Ground-state bootstrap of a double well coupled to a harmonic mode

On the whole of ℝ², with ħ = 1, H = p_x² + 0.5p_y² + V and
  V = 0.25(x² − 3)² + 2(y − x)².
Bound the ground energy E₀ on both sides.

Bounds, including derived ones, are rounded outwards (lower ones down, upper ones up). Widths and growth factors come from the printed numbers, and keep two significant digits.

Expanded, V = 0.25x⁴ + 0.5x² − 4xy + 2y² + 2.25. The ground state is invariant under (x, y) → (−x, −y). The partial derivatives of V are
  V_x = x³ + x − 4y
  V_y = −4x + 4y
Stationarity, ⟨[H, O]⟩ = 0, gives
  O = xp_x: ⟨p_x²⟩ = 0.5⟨x⁴⟩ + 0.5⟨x²⟩ − 2⟨xy⟩
  O = yp_y: ⟨p_y²⟩ = −4⟨xy⟩ + 4⟨y²⟩
  O = 0.5xp_y − yp_x: −⟨x³y⟩ − 2⟨x²⟩ + ⟨xy⟩ + 4⟨y²⟩ = 0
So E₀ = ⟨ε⟩, with ε = 0.75x⁴ + x² − 8xy + 4y² + 2.25.

Every state has ⟨O†O⟩ ≥ 0, and the ground state also has ⟨O†[H, O]⟩ ≥ 0, as O cannot lower its energy. For O = ∂_x + W, with a polynomial W, these are ⟨P⟩ ≥ 0 and ⟨N⟩ ≥ 0, where
  P = 0.5xV_x + W² − W_x, N = ½V_xx − 2WV_x + W_x² + 0.5W_y², and likewise in the other variables, with their own ⟨p²⟩ from above as the first term of P.

From below:
  O = ∂_x + 1.2x − 1.1y: P₁ = 0.5x⁴ + 1.94x² − 4.64xy + 1.21y² − 1.2
  O = ∂_y − 1.1x + 1.2y: P₂ = 1.21x² − 6.64xy + 5.44y² − 1.2
  ε − P₁ − 0.5P₂ = 0.25x⁴ − 1.545x² − 0.04xy + 0.07y² + 4.05
This equals 1.6 + Σ vᵀGv, where the positive pivots of G's Gaussian elimination show that it is a sum of squares:
  v = (x², 1), G = [0.25, −0.777; −0.777, 2.45], pivots ≈ 0.25, 0.035
  v = (y, x), G = [0.07, −0.02; −0.02, 0.009], pivots ≈ 0.070, 0.0033
Hence E₀ ≥ 1.6.

Give weight 1 to x and weight 2 to y and each momentum. Both conditions, for all O up to a total weight, and stationarity, for products of two such O, form a semidefinite program in the moments. Its least and greatest ⟨H⟩ bound E₀, and its duals are checked exactly. The width between the bounds is relative to the zero-point energy, E₀ − min V ≈ 2.89.

constraints | free moments | lower | upper | width | seconds
⟨V⟩ with position moments only | 4 | 0 | none | — | 0.01
weight 2, without ⟨O†[H, O]⟩ ≥ 0 | 4 | 1.76 | none | — | 0.02
weight 2 (6 operators) | 4 | 1.76 | 3.35 | 0.55 | 0.03
weight 3 (10 operators) | 8 | 2.69 | 3.35 | 0.23 | 0.05
weight 4 (20 operators) | 13 | 2.8776 | 2.964 | 0.030 | 0.08
weight 5 (30 operators) | 22 | 2.8844 | 2.912 | 0.0096 | 0.2
weight 6 (50 operators) | 29 | 2.8855891 | 2.885607 | 6.2×10⁻⁶ | 0.7
weight 7 (70 operators) | 45 | 2.88559131 | 2.88559152 | 7.3×10⁻⁸ | 2

Trial states give E₀ ≤ 3.14 (Hartree product) and E₀ ≤ 2.88559138 (44 oscillator states a variable). The bootstrap's upper bound passes the first at weight 4.

With constraints left out at weight 6, each bound's distance from the opposite end of the best interval, [2.88559131, 2.88559138], grows by the factor in brackets:

restriction | lower | upper
momenta appear in no product | 2.70 (×81000) | 3.26 (×24000)
⟨O†O⟩ only without momenta | 2.8855874 (×1.7) | 2.8867 (×71)
⟨O†[H, O]⟩ ≥ 0 only to weight 5, stationarity kept | 2.8844 (×520) | 2.912 (×1700)
⟨O†O⟩ only to weight 5 | 2.8855874 (×1.7) | 2.88638 (×50)
no O of weight 6 acts on x | 2.885530 (×27) | 2.906 (×1300)

The same constraints bound other means. The further columns are uncertified.

mean of | certified at weight 6 | a loose optimum at weight 2, without ⟨O†[H, O]⟩ ≥ 0 | Hartree product state
x² | [2.22788, 2.22796] | 3.021 | 2.52
y² | [2.20689, 2.20700] | 2.90 | 2.52
xy | [2.01499, 2.01509] | 2.74 | 2.27
x⁴ | [7.60012, 7.60044] | 9.125 | 8.59
p_x² | [0.88400, 0.88404] | 0.59 | 1.02

The loose optimum has ⟨x⁴⟩/⟨x²⟩² = 1.00, as if |x| took a single value, while the true ratio is in [1.531, 1.532]. The variance of y is at least 2.206, so the dipole sum rule makes its polarizability at least 4 × 2.206² ≥ 19.465. The harmonic approximation min V + ½Σω, with min V ≈ 0 and ω ≈ 1.48, 4.67, gives 3.075, which is provably too high.